Weighted clusters for a compass-type model on a six-coordinated trigonal net, K = (−0.5, −1)

Spins 1/2 with Pauli matrices σ = (X, Y, Z) sit on an infinite six-coordinated trigonal net. Its 3D cell has three sites (A1 to A3), and A1(1,0,0) is A1 shifted by (1,0,0) cells. Each cell's nine bonds form two symmetry classes:
class 1, K₁ = −0.5: x-bonds A1–A1(1,0,0), A2–A2(0,1,0), A3–A3(0,0,1) (making chains)
class 2, K₂ = −1: y-bonds A1–A2, A1–A3(0,0,1), A2–A3(1,1,0); z-bonds A1–A2(−1,0,1), A1–A3(0,1,0), A2–A3 (making a connected net)
H = Σ K σᵞᵢσᵞⱼ counts each bond once. Here γ is the bond's own axis. Bound the ground-state energy per site, e.

Bounds are rounded outwards (lower ones down, upper ones up), and a tiny safety margin can shift even round values. Gaps and percentages come from the printed numbers.

Let k₁, k₂ be the means of ⟨σᵞσᵞ⟩ over each class. Then e = −0.5 k₁ − 2k₂. A symmetry that permutes the bonds' axes permutes X, Y and Z with them, by a rotation that includes time reversal if the permutation is odd. A site's half of its bonds splits by axis into anticommuting sums, with norms (0.5, 1, 1) at A1. Their squares add, so e ≥ −√(0.5² + 1² + 1²) ≥ −1.5000.

Any state bounds e from above. These repeat a unit along the given cell vectors, perhaps with commuting or disjoint gates on top, so that interval arithmetic can evaluate them on the infinite lattice.
optimized unit | repeated by | e ≤
three unentangled spins | (1,0,0) (0,1,0) (0,0,1) | −1 + 10⁻⁶
three spins with 9 commuting gates exp(−iθSᶻSᶻ), one a bond, in local axes | (1,0,0) (0,1,0) (0,0,1) | −1.1485
one 15-site cluster | (2,1,−1) (1,0,1) (1,−1,−1) | −1.0958
one 15-site cluster joined by three 4-site and one 3-site gate | (2,1,−1) (1,0,1) (1,−1,−1) | −1.1331

For Anderson's cluster bound, spread one cell's total couplings, −1.5 for k₁ and −6 for k₂, over the matching terms in a cluster, to make an operator W. Averaged over its symmetry copies, ⟨W⟩ = 3e in the ground state, so e ≥ λ/3 for its lowest eigenvalue λ. The weights can be tuned, and other terms added with weights that cancel over equivalent places, since neither changes that average. These are six of 48 clusters tried with tuned weights, each the best trade-off of bound and simplicity in its size range, except IV, picked as a weaker contrast:
I, A1 with four of its six neighbours: A1, A3(0,1,0), A3(0,0,1), A1(1,0,0), A1(−1,0,0)
II, a class-2 bond with five of its ten neighbours: A1, A2, A3, A3(0,0,1), A3(1,1,0), A1(1,0,0), A3(0,1,0)
III, a square with five of its 16 neighbours: A1, A2, A3, A3(0,0,1), A1(0,−1,0), A2(−1,−1,1), A2(0,0,1), A1(1,0,0), A2(−1,0,1)
IV, a hexagon with three of its 21 neighbours: A1, A2, A2(0,−1,0), A3(1,0,0), A3(1,0,1), A1(1,0,0), A2(1,0,0), A1(1,0,−1), A3(1,1,0)
V, a hexagon with five of its 20 neighbours: A1, A2, A3, A1(0,0,−1), A2(−1,0,0), A1(−1,0,0), A3(0,1,0), A2(−1,−1,0), A3(0,0,1), A3(0,1,−1), A2(0,1,0)
VI, a class-2 hexagon with six of its 18 neighbours: A1, A2, A3, A1(0,0,−1), A2(−1,0,0), A3(0,1,0), A1(−1,0,0), A2(0,1,0), A3(0,0,1), A1(1,0,−1), A2(−1,−1,0), A3(0,1,−1)

The table has certified lower bounds on e, with the number of free weights in brackets. The gap is from a row's best bound to the best trial state's energy, relative to that energy's magnitude, 1.1485.
cluster | sites | bonds by class | equal weights | tuned weights | added pair terms | added four-site terms | gap | seconds
I | 5 | 2+2 | −1.5001 | none free | −1.5001 (1) | none free | 31% | <0.1
II | 7 | 2+6 | −1.4701 | −1.4168 (6) | −1.3872 (36) | not run | 21% | 0.3
III | 9 | 3+9 | −1.5764 | −1.3794 (10) | −1.3568 (70) | not run | 18% | 3
IV | 9 | 3+9 | −1.5068 | −1.3953 (2) | −1.3953 (12) | not run | 21% | 0.1
V | 11 | 5+11 | −1.4237 | −1.3354 (14) | −1.3267 (136) | not run | 16% | 15
VI | 12 | 6+12 | −1.3943 | −1.3141 (1) | −1.3141 (5) | not run | 14% | 2
On VI, tuned weights close 33% of the gap from −1.3943 and added pair terms none.

Number the sites of VI from 1 to 12. Each row's terms share its weight evenly.
for | terms | equal weight | mean in a ground state of that W | tuned weight
k₁ | 1–7, 2–8, 3–9, 4–10, 5–11, 6–12 | −1.5 | 0.234 | −1.5
k₂ | 1–2, 1–6, 2–3, 3–4, 4–5, 5–6 | −3 | 0.492 | −4.6
k₂ | 1–9, 2–10, 3–11, 4–12, 5–7, 6–8 | −3 | 0.785 | −1.4
Equal weights let k₂ be 0.492 on 1–2 but 0.785 on the equivalent 1–9. Tuning gives these two terms the weights −0.77 and −0.23, and both means become 0.586 in a mixture of the tuned W's lowest states. With these rounded weights, interval Cholesky factorization proves W ≥ −3.9425, so e ≥ −1.3142. The table's −1.3141 comes from a separate certificate, with the weights tuned to seven decimals.

The best lower bound is the table's entry for VI with tuned weights, whose certificate isn't printed. So −1.3141 ≤ e ≤ −1.1485, which is 0.1485 to 0.3141 below the unentangled state's −1. Diagonalizing 12 sites with periods (1,1,−2) (1,0,1) (0,1,1) gives an uncertified −1.1746.
uncertified mean | optimum of cluster VI | best trial state | difference × coefficient in e
k₁ | 0.2843 | 0.1090 | 0.0877
k₂ | 0.5860 | 0.5470 | 0.0780
The last column adds up to 0.1657, which differs from cluster VI's gap of 0.1656 owing to rounding.

Retuning cluster V, without added terms, at other values of K₁ gives these bounds, beside its uncertified means:
K₁ | e ≥ | k₁ | k₂
−1.1 | −1.6099 | 0.60 | 0.48
−0.9 | −1.4996 | 0.51 | 0.52
−0.7 | −1.4077 | 0.41 | 0.56
−0.3 | −1.2846 | 0.20 | 0.61
−0.1 | −1.2582 | 0.07 | 0.63
0.3 | −1.2846 | −0.20 | 0.61
Used as a trial state at another K₁, the original ground state has energy e + (k₁)(K₁ + 0.5), which can't be below that row's bound. Since e ≤ −1.1485, K₁ = 0.3 gives k₁ ≥ (−1.2846 + 1.1485)/0.8 ≥ −0.171 and K₁ = −1.1 gives k₁ ≤ (−1.6099 + 1.1485)/(−0.6) ≤ 0.769.